Model of an ion on sidebands of two modes: lowest level of a sector

A doublet (σz = ±1, σ₊ = σ₋† = |↑⟩⟨↓|) couples to untruncated oscillators a and b. In units of a's quantum,
H = a†a + 2b†b + 0.5σz + 0.6(a²σ₊ + a†²σ₋) + (b†σ₊ + bσ₋).
Enclose the lowest energy E among the states that H connects to |1,0,↓⟩ (one quantum in a, none in b).

Bounds are rounded outwards (lower ones down, upper ones up). Gaps, misses and percentage errors come from the printed numbers.

a²σ₊ annihilates |1,0,↓⟩, and b†σ₊ and a†²σ₋ alternately generate |1,0,↓⟩, |1,1,↑⟩, |3,1,↓⟩, |3,2,↑⟩, |5,2,↓⟩, …. In this chain d(n) = ⟨n|H|n⟩ and β(n) = ⟨n−1|H|n⟩², counting sites from 0.
|2j+1,j,↓⟩: d(2j) = (2j+1) + 2j − 0.5 = 4j + 0.5, β(2j) = 0.36(2j+1)(2j).
|2j+1,j+1,↑⟩: d(2j+1) = (2j+1) + 2(j+1) + 0.5 = 4j + 3.5, β(2j+1) = j+1.
Thus d = 0.5, 3.5, 4.5, 7.5, 8.5, 11.5, 12.5, 15.5, … and β = 0, 1, 2.16, 2, 7.2, 3, 15.12, 4, ….

For any weight q > 0, a link can lower the energy by at most qψ(n)² + (β/q)ψ(n−1)², by a completed square. So H ≥ diag R, with R(n) = d(n) − q(n) − β(n+1)/q(n+1) and q(0) = 0. The weights q(2j) = 2j+1 and q(2j+1) = 2.5(j+1) give, for n ≥ 1,
R(2j) = 4j + 0.5 − (2j+1) − 0.4 = 2j − 0.9,
R(2j+1) = 4j + 3.5 − 2.5(j+1) − 0.36(2j+2) = 0.78j + 0.28.
So R = 0.1, 0.28, 1.1, 1.06, 3.1, … and E ≥ R(0) = 0.1.

Now keep sites 0 to 4 exact. For the tail, q(2j) = 1.6(2j+1) and q(2j+1) = 3.2(j+1) give, for n ≥ 1,
R(2j) = 4j + 0.5 − 1.6(2j+1) − 0.3125 = 0.8j − 1.4125,
R(2j+1) = 4j + 3.5 − 3.2(j+1) − 0.225(2j+2) = 0.35j − 0.15.
Beyond site 4, R(n) ≥ R(5) = 0.55 ≥ x = 0.144, so there the pivots of H − x, eliminated inwards by p(n) = d(n) − x − β(n+1)/p(n+1), are at least q(n). From q(5) = 9.6, rounding down:
p(4): 8.356 − 3/9.6 → 8.043
p(3): 7.356 − 7.2/8.043 → 6.46
p(2): 4.356 − 2/6.46 → 4.046
p(1): 3.356 − 2.16/4.046 → 2.822
p(0): 0.356 − 1/2.822 → 0.001
All are positive, so E ≥ 0.144. The state ψ = (50, −18, 6, −1) has Σψ² = 2861 and Σdψ² = 1250 + 1134 + 162 + 7.5 = 2553.5, and the links subtract 2(900√1 + 108√2.16 + 6√2) ≥ 2134.4, so ⟨H⟩ ≤ (2553.5 − 2134.4)/2861 ≤ 0.147.

The coupling lowers the level by S = d(0) − E ≈ 0.355. Each row is a separate certificate, whose pivots keep more digits than the worked ones.
last site kept | lower (pivots) | upper (chain cut there) | gap/S | time
1 | −0.62 (tail) | 0.20 | 2.3 | 4 ms
2 | 0.1454 | 0.1497 | 0.012 | 3 ms
3 | 0.14545 | 0.14600 | 0.0015 | 3 ms
4 | 0.145457 | 0.145481 | 6.8e-5 | 3 ms
5 | 0.1454586 | 0.1454614 | 7.9e-6 | 4 ms
6 | 0.145458865 | 0.145458938 | 2.1e-7 | 4 ms
(tail): set by the least R further out.

The bound 0.1 misses by 13% of S, of which 77% is ⟨R⟩ − R(0) and 23% the dropped squares. Uncertified, ⟨a†a⟩ ≈ 1.03, ⟨b†b⟩ ≈ 0.126 and ⟨σz⟩ ≈ −0.779.

Second-order perturbation theory about site 0 gives 0.5 − 1/3 ≈ 0.16667, which is too high by 6.0% of S. Fourth order adds (1/3²)(1/3 − 2.16/4) ≈ −0.02296, and the sum, 0.14371, is too low by 0.49% of S.

With the couplings scaled by λ, new round weights, and the miss and S taken from each row's upper bound:
λ | bound from the least R | E | its miss/S
0.25 | 0.47500 | [0.47907, 0.47908] | 20%
0.5 | 0.4000 | [0.4152, 0.4153] | 18%
1.5 | −0.4000 | [−0.3474, −0.3473] | 6.2%
2 | −2.000 | [−1.118, −1.117] | 55%